Dicke model of 5 qubits with a diamagnetic term

N = 5 qubits with Pauli matrices X, Y, Z couple to an untruncated mode through q = a + a† and y = ΣXᵢ/√N. In units of a's quantum,
H = a†a + 0.5ΣZᵢ + 0.25q² + 0.4qy.
Enclose the ground energy E over all spin sectors, and ⟨q²⟩.

Bounds and percentage ranges are rounded outwards (lower ends down, upper ends up), and product states' energies are rounded up. Gaps and percentage errors come from the printed numbers.

With |A|² = A†A, a†a = |a − a†|²/4 + q²/4 − 1/2, so the commuting coordinates x = (q, y) have the potential xᵀKx/4, with K = [2, 0.8; 0.8, 0]. The qubits' splitting is Δ = 1. If their total spin were an oscillator (Holstein–Primakoff), the squared frequencies would be the eigenvalues of diag(1, 1)(K + diag(0, 1)), so z² − 3z + 1.36 = 0 and z ≈ 0.557, 2.44. The unrounded roots estimate E as (Σ√z − 2)/2 − 2.5 ≈ −2.34540. A product state with ⟨X⟩ = 0, and each mode in its best Gaussian state, gives E ≤ −2.29289. Ritz's method on 486 permutation-symmetric states about it gives E ≤ −2.34413, a gain of C ≈ 0.0512.

From below, subtract |A|²/4 for one operator A on each mode and each qubit, as if the ground state were a Gaussian in x.
For a: A = (a − a†) + 1.372q + 0.345y. Its commutator leaves (1.372 − 1)/2 = 0.186.
For a qubit: A = −icY + 1.018(X − y/√5) + (0.34q + 0.956y)/√5. Its own X has the weight 1.018 + (0.956 − 1.018)/5 = 1.0056, so c = 1/1.0056 ≈ 0.994431 makes the commutator supply 0.5Z. In the sum over the group, Σ(X − y/√N)² = N − y² and its cross terms cancel, so the group costs 5(c² + 1.018²)/4 ≤ 2.53153.
Let W's rows be the linear forms in x that end each A. What is left of K is
K + diag(0, 1.018²) − WᵀW = [0.002016, 0.00162; 0.00162, 0.003363].
That is positive semidefinite, with the nonzero pivots 0.0020, 0.0021, so E ≥ 0.186 − 2.53153 = −2.34553.

With more digits, and with parts of W left out:
restriction | lower bound | gap/C | time
no x in the mode's A (adiabatic) | −3.001 | 13 | 10 ms
W diagonal | −2.685 | 6.7 | 20 ms
no q in the qubits' A | −2.379 | 0.68 | 20 ms
no y in the mode's A | −2.414 | 1.4 | 20 ms
no restriction | −2.34440 | 0.0053 | 20 ms
The oscillator estimate is too low by 1.9% to 2.5% of C.

Re-optimized squares give H + 0.05q² ≥ −2.30566 and H − 0.01q² ≥ −2.35246. Subtracting E ≤ −2.34413 and dividing shows 0.7694 ≤ ⟨q²⟩ ≤ 0.833 in the ground state, where a's vacuum has 1.

With one thing changed, and C taken afresh in each row:
change | product state's ⟨X⟩ | its energy | oscillator estimate | E | gap/C
mode–qubit couplings × 0.25 | 0 | −2.2928932 | −2.2958405 | [−2.2958382, −2.2958373] | 3.1e-4
× 0.5 | 0 | −2.292893 | −2.304913 | [−2.304869, −2.304857] | 0.0010
× 0.75 | 0 | −2.292893 | −2.320885 | [−2.320626, −2.320560] | 0.0024
× 1.5 | 0 | −2.2928 | −2.4397 | [−2.4281, −2.4250] | 0.023
× 2 | 0.624 | −2.369 | unstable | [−2.630, −2.596] | 0.15
each N × 4 | 0 | −9.792893 | −9.845403 | [−9.845142, −9.845064] | 0.0015
each N × 20 | 0 | −49.792893 | −49.845403 | [−49.845351, −49.845333] | 3.4e-4